Lowest level of a quantum-well structure with 150 meV barriers

In this cross-section the outer rectangles reach to infinity. The inner columns are 4 and 4 nm wide, and the inner rows, from the top, 8 and 5 nm high.

  1    2    3    4
  5   [6]  [7]  [8]
 [9] [10] [11]  12
 13   14  [15]  16

Brackets mark the well material, with V = 0 and effective mass m = 0.067. Elsewhere V = 150 meV and m = 0.084. Bound the lowest level E of −∇·c∇ + V in the plane, where c = (38.1/m) meV·nm², and its binding energy below the continuum of the quantum wells. Where is the coarse lower bound's slack?

Bounds, including those on the binding energy, are rounded outwards (lower ones down, upper ones up). Gaps and binding energies come from the printed bounds.

In meV and nm, c = 568.7 in the well and 453.6 outside. Motion along any one column or row costs at least that line's one-dimensional lowest level ε.

line | well widths | ε ≥
column 1, 5, 9, 13 | 5 nm | 61.3
column 2, 6, 10, 14 | 13 nm | 18.5
column 3, 7, 11, 15 | unbounded | 0
column 4, 8, 12, 16 | 8 nm | 36.1
row 1, 2, 3, 4 | no well | 150
row 5, 6, 7, 8 | unbounded | 0
row 9, 10, 11, 12 | unbounded | 0
row 13, 14, 15, 16 | 4 nm | 75.2

The outermost lines put the continuum's edge between 36.1231 and 36.1232. With ε as the potential along the other axis, and the smaller c throughout, the adiabatic bound is E ≥ 25.6 by columns and 14.9 by rows. Hard walls around an 8 nm strip give E ≤ 568.7×π²/64 ≤ 87.8, too high to show binding.

Hersch's method gives each shared border its own number p, and adds p∫ψ² over that border to the energy on one side and −p∫ψ² on the other, which changes nothing in total. Each rectangle then separates into intervals with these Robin coefficients at their ends (c∂ψ/∂n + pψ = 0), and E is at least the lowest rectangle's level. The table gives each interval's two coefficients and its ground state, with rounded constants and coordinates measured within the rectangle, and adds up the exact levels, each rounded down.

rectangle | x ends: ground state | y ends: ground state | level ≥
1 | (open, −194): exp(0.428x) | (−120, open): exp(−0.265y) | 150 − 83.0 − 31.8 = 35.2
2 | (194, −42): sin(0.174x + 0.39) | (−242, open): exp(−0.534y) | 150 + 13.7 − 129.2 = 34.5
3 | (42, 10): cos(0.163x − 0.52) | (−240, open): exp(−0.529y) | 150 + 12.0 − 127.0 = 35.0
4 | (−10, open): exp(−0.0220x) | (−228, open): exp(−0.503y) | 150 − 0.3 − 114.7 = 35.0
5 | (open, −202): exp(0.445x) | (−108, 120): sinh(0.238(8−y) + 1.5) | 150 − 90.0 − 25.6 = 34.4
6 | (202, −38): sin(0.186x + 0.48) | (6, 242): sin(0.160(8−y) + 0.36) | 19.6 + 14.5 = 34.1
7 | (38, 22): cos(0.159x − 0.40) | (38, 240): sin(0.187(8−y) + 0.42) | 14.3 + 19.9 = 34.2
8 | (−22, open): exp(−0.0387x) | (206, 228): sin(0.248(8−y) + 0.55) | −0.9 + 35.0 = 34.1
9 | (open, −96): exp(0.169x) | (222, 108): cos(0.298y − 0.92) | −16.3 + 50.3 = 34.0
10 | (96, −24): cos(0.145x − 0.86) | (192, −6): sin(0.198y + 0.53) | 11.8 + 22.2 = 34.0
11 | (24, 96): cos(0.215x − 0.19) | (134, −38): sin(0.118y + 0.47) | 26.2 + 7.9 = 34.1
12 | (−96, open): exp(−0.212x) | (74, −206): cosh(0.459y + 0.37) | 150 − 20.4 − 95.4 = 34.2
13 | (open, −52): exp(0.115x) | (open, −222): exp(0.489y) | 150 − 6.0 − 108.7 = 35.3
14 | (52, −114): cosh(0.275x + 0.44) | (open, −192): exp(0.423y) | 150 − 34.4 − 81.3 = 34.3
15 | (114, 216): cos(0.342x − 0.53) | (open, −134): exp(0.236y) | 66.5 − 31.6 = 34.9
16 | (−216, open): exp(−0.476x) | (open, −74): exp(0.163y) | 150 − 102.9 − 12.1 = 35.0

Hence E ≥ 34.0, set by rectangles 9 and 10. Subdividing tightens this. Each row below uses the optimal p on its grid for the lower bound, and Rayleigh–Ritz with piecewise biquadratic functions for the upper one. Those end in exponential tails.

parts per inner side | per open side | numbers p | lower | upper | gap/binding | time
1 | 1 | 24 | 34.25 | 37.49 | 424% | 4 ms
2 | 2 | 112 | 35.10 | 35.65 | 72% | 10 ms
4 | 4 | 480 | 35.302 | 35.370 | 8.9% | 30 ms
8 | 8 | 1984 | 35.343 | 35.360 | 2.2% | 0.1 s
16 | 17 | 8580 | 35.3546 | 35.3585 | 0.51% | 0.9 s

It binds by 0.7646 to 0.7686 meV (the table divides by the first), where the adiabatic bound allows 10.6 and the certificate 2.2.

With undivided rectangles, the best p makes all 16 levels equal, and their Lagrange multipliers act as probabilities. On the best trial state the 16 inequalities have a total slack of 35.3585 − 34.25 ≈ 1.1. The shares, uncertified, are:

rectangle | multiplier | trial probability | slack
8 | 49.9% | 55.0% | 13.7%
7 | 15.8% | 15.3% | 11.0%
6 | 8.9% | 8.3% | 4.0%
11 | 7.4% | 5.5% | 7.9%
10 | 6.0% | 4.8% | 1.7%
12 | 3.1% | 3.6% | 44.6%
4 | 2.3% | 2.5% | 0.2%
9 | 2.7% | 1.8% | 3.1%
5 | 1.0% | 0.9% | 8.2%
15 | 1.3% | 0.8% | 0.8%
14 | 0.5% | 0.4% | 1.9%
16 | 0.2% | 0.2% | 2.2%
the other four together | 0.9% | 0.9% | 0.7%